Bazley's bounds for two particles on a sphere, with van der Waals repulsion

Two spin-½ fermions on the surface of a sphere in ℝ³ have H = −½(∇₁² + ∇₂²) + V, with V = 50/r⁶ along the chord r, for unit radius. E is the lowest level of symmetry ³D°, whose states are functions of r times (x₁y₂ − x₂y₁)(z₁ + z₂) + (x₁z₂ − x₂z₁)(y₁ + y₂).

Bounds are rounded outwards (lower ones down, upper ones up). Gaps come from the printed numbers.

Write the state as f(r) times the free state with orbital momenta 1 and 2. On f, H = 4 + K + V, and means ⟨…⟩ have the weight r³(4 − r²)² on [0, 2]. Here Krᵏ = ¼k(k + 8) rᵏ − k(k + 2) rᵏ⁻², so Kr² = −8 + 5r². ⟨Krᵏ⟩ = 0 gives ⟨r²⟩ = 8/5, ⟨r⁴⟩ = 16/5, ⟨r⁶⟩ = 256/35, ⟨r⁸⟩ = 128/7 and ⟨r¹⁰⟩ = 1024/21.

K has eigenfunctions f₀ = 1 and f₁ = 1 − (5/8)r², at 0 and 5, and ⟨f₁²⟩ = ⟨1 − (5/4)r² + (25/64)r⁴⟩ = 1 − 2 + 5/4 = 1/4. If P projects on the first n, Schwarz's inequality gives Bazley's V ≥ P(PV⁻¹P)⁻¹P. K plus this smaller operator is an n × n matrix with all other levels untouched, so its levels are lower bounds. V⁻¹ = r⁶/50 needs
⟨f₀|r⁶|f₀⟩ = ⟨r⁶⟩ = 256/35
⟨f₀|r⁶|f₁⟩ = ⟨r⁶ − (5/8)r⁸⟩ = 256/35 − 80/7 = −144/35
⟨f₁|r⁶|f₁⟩ = ⟨r⁶ − (5/4)r⁸ + (25/64)r¹⁰⟩ = 256/35 − 160/7 + 400/21 = 368/105.
Normalized, V⁻¹ ≈ [[0.1463, −0.1646], [−0.1646, 0.2804]], which is inverted before rounding.
n = 1 gives the level 50/(256/35) ≈ 6.836, but f₁ stays at 5, so only E − 4 ≥ 5.
For n = 2, inverting and adding K gives [[20.1250, 11.8125], [11.8125, 15.5000]], with lowest eigenvalue 17.8125 − √(2.3125² + 11.8125²) ≈ 5.776 < 12, so E − 4 ≥ 5.775.

Against the weight's r³, ⟨r⁻⁶⟩ diverges, so first-order theory gives no upper bound. Here are the bounds on E − 4, with gaps relative to V's shift of this level, about 6.29.
n | lower | below the final upper bound
1 | 5.000 | 20%
2 | 5.775 | 8.2%
4 | 6.2827 | 0.097%
8 | 6.288713 | 0.0016%
16 | 6.28881034 | 2.9×10⁻⁶%
32 | 6.28881052355 | 6.4×10⁻⁹%
Inner projections and Rayleigh–Ritz on 24 powers of r, odd ones included and the trial ones starting at r² (0.25 s), give 6.28881052324 ≤ E − 4 ≤ 6.28881052395. Altogether 10.28881052355 ≤ E ≤ 10.28881052395.